Anticommutation bounds for the XY model in a field on an elongated triangular bipyramid

With Pauli matrices X, Y, Z on 8 sites, H is the sum of
4XᵢXⱼ + YᵢYⱼ on i–j = 1–2, 1–3, 1–4, 1–7, 2–3, 2–5, 2–7, 3–6, 3–7, 4–5, 4–6, 4–8, 5–6, 5–8, 6–8
−Zᵢ on every site
Bound its lowest eigenvalue E₀.

Bounds, including those on the stars' eigenvalues, are rounded outwards (lower ones down, upper ones up). Percentages come from the printed bounds.

The 38 terms alone give E₀ ≥ −15×4 − 23×1 = −83. If strings P anticommute in pairs, (Σ cP)² = Σ c². Split H into such groups, and add up their minima:
  4X₁X₂ + Y₂Y₅ ≥ −√17
  Y₁Y₂ + 4X₂X₇ ≥ −√17
  4X₁X₃ + Y₁Y₄ ≥ −√17
  Y₁Y₃ + 4X₁X₄ − Z₁ ≥ −√18
  4X₁X₇ + Y₃Y₇ − Z₇ ≥ −√18
  Y₁Y₇ + 4X₃X₇ ≥ −√17
  4X₂X₃ + Y₃Y₆ ≥ −√17
  Y₂Y₃ + 4X₃X₆ − Z₃ ≥ −√18
  4X₂X₅ + Y₂Y₇ − Z₂ ≥ −√18
  4X₄X₅ + Y₅Y₈ − Z₅ ≥ −√18
  Y₄Y₅ + 4X₅X₆ ≥ −√17
  4X₄X₆ + Y₆Y₈ − Z₆ ≥ −√18
  Y₄Y₆ + 4X₄X₈ − Z₄ ≥ −√18
  Y₄Y₈ + 4X₅X₈ − Z₈ ≥ −√18
  Y₅Y₆ + 4X₆X₈ ≥ −√17
So E₀ ≥ −7×√17 − 8×√18 ≥ −62.803.

Halving some terms between two groups does better:
  4X₁X₂ + Y₁Y₄ − 0.5Z₁ ≥ −√17.25
  Y₁Y₂ + 4X₁X₇ − 0.5Z₁ ≥ −√17.25
  4X₁X₃ + Y₃Y₇ − 0.5Z₃ ≥ −√17.25
  Y₁Y₃ + 4X₂X₃ − 0.5Z₃ ≥ −√17.25
  4X₁X₄ + Y₄Y₅ − 0.5Z₄ ≥ −√17.25
  Y₁Y₇ + 4X₂X₇ − 0.5Z₇ ≥ −√17.25
  Y₂Y₃ + 4X₂X₅ − Z₂ ≥ −√18
  Y₂Y₅ + 4X₅X₆ − 0.5Z₅ ≥ −√17.25
  Y₂Y₇ + 4X₃X₇ − 0.5Z₇ ≥ −√17.25
  4X₃X₆ + Y₆Y₈ − 0.5Z₆ ≥ −√17.25
  Y₃Y₆ + 4X₄X₆ − 0.5Z₆ ≥ −√17.25
  4X₄X₅ + Y₅Y₆ − 0.5Z₅ ≥ −√17.25
  Y₄Y₆ + 4X₄X₈ − 0.5Z₄ ≥ −√17.25
  Y₄Y₈ + 4X₅X₈ − 0.5Z₈ ≥ −√17.25
  Y₅Y₈ + 4X₆X₈ − 0.5Z₈ ≥ −√17.25
So E₀ ≥ −14×√17.25 − √18 ≥ −62.390.

Or split H into stars, each with the field on a site and half of each of its bonds. Their lowest eigenvalues are at least −8.146 for {1…6} and −6.187 for {7,8}, so E₀ ≥ −61.25.

From above, take a stabilizer state with X₁X₃ = X₁X₄ = X₁X₇ = X₂X₃ = X₂X₅ = X₃X₆ = X₄X₈ = −1. Then X₂X₇ = X₁X₃·X₁X₇·X₂X₃ = −1, X₄X₆ = X₁X₃·X₁X₄·X₃X₆ = −1, X₅X₆ = X₂X₃·X₂X₅·X₃X₆ = −1, X₅X₈ = X₁X₃·X₁X₄·X₂X₃·X₂X₅·X₄X₈ = −1, X₁X₂ = X₁X₃·X₂X₃ = +1 (frustrated), X₃X₇ = X₁X₃·X₁X₇ = +1 (frustrated), X₄X₅ = X₁X₃·X₁X₄·X₂X₃·X₂X₅ = +1 (frustrated) and X₆X₈ = X₁X₃·X₁X₄·X₃X₆·X₄X₈ = +1 (frustrated). The other 23 terms average 0, as each anticommutes with one of these (Y₁Y₂ with X₁X₃, Y₁Y₃ with X₁X₄, Y₁Y₄ with X₁X₃, Y₁Y₇ with X₁X₃, Y₂Y₃ with X₁X₃, Y₂Y₅ with X₂X₃, Y₂Y₇ with X₁X₇, Y₃Y₆ with X₁X₃, …). So E₀ ≤ −11×4 + 4×4 = −28.

Diagonalization certifies −29.69402 ≤ E₀ ≤ −29.69401. Relative to that upper bound, the groups are 110% off, the stars 106% and the stabilizer state 5.7%. A moment bound minimizes ⟨H⟩ requiring only ⟨O†O⟩ ≥ 0, for O in the span of 1 and:
  the 24 single Paulis (20 moments after symmetry): E₀ ≥ −35.001, 18% off
  the 38 terms, knowing only which anticommute (Lovász): E₀ ≥ −62.362, 110% off
  the terms, with their true products (73 moments): E₀ ≥ −31.512, 6.1% off
  + all strings on a site or bond (204 moments, 0.2 s): E₀ ≥ −29.863, 0.57% off
  + products of touching terms (392 moments, 1 s): E₀ ≥ −29.725, 0.10% off
  + products of any two terms (1002 moments, 66 s): E₀ ≥ −29.6941, <0.001% off

Uncertified means of each type of term:
term | Lovász | last relaxation | a ground state
XX | −0.962 | −0.448 | −0.448
YY | −0.241 | −0.159 | −0.159
Z | 0.128 | 0.052 | 0.052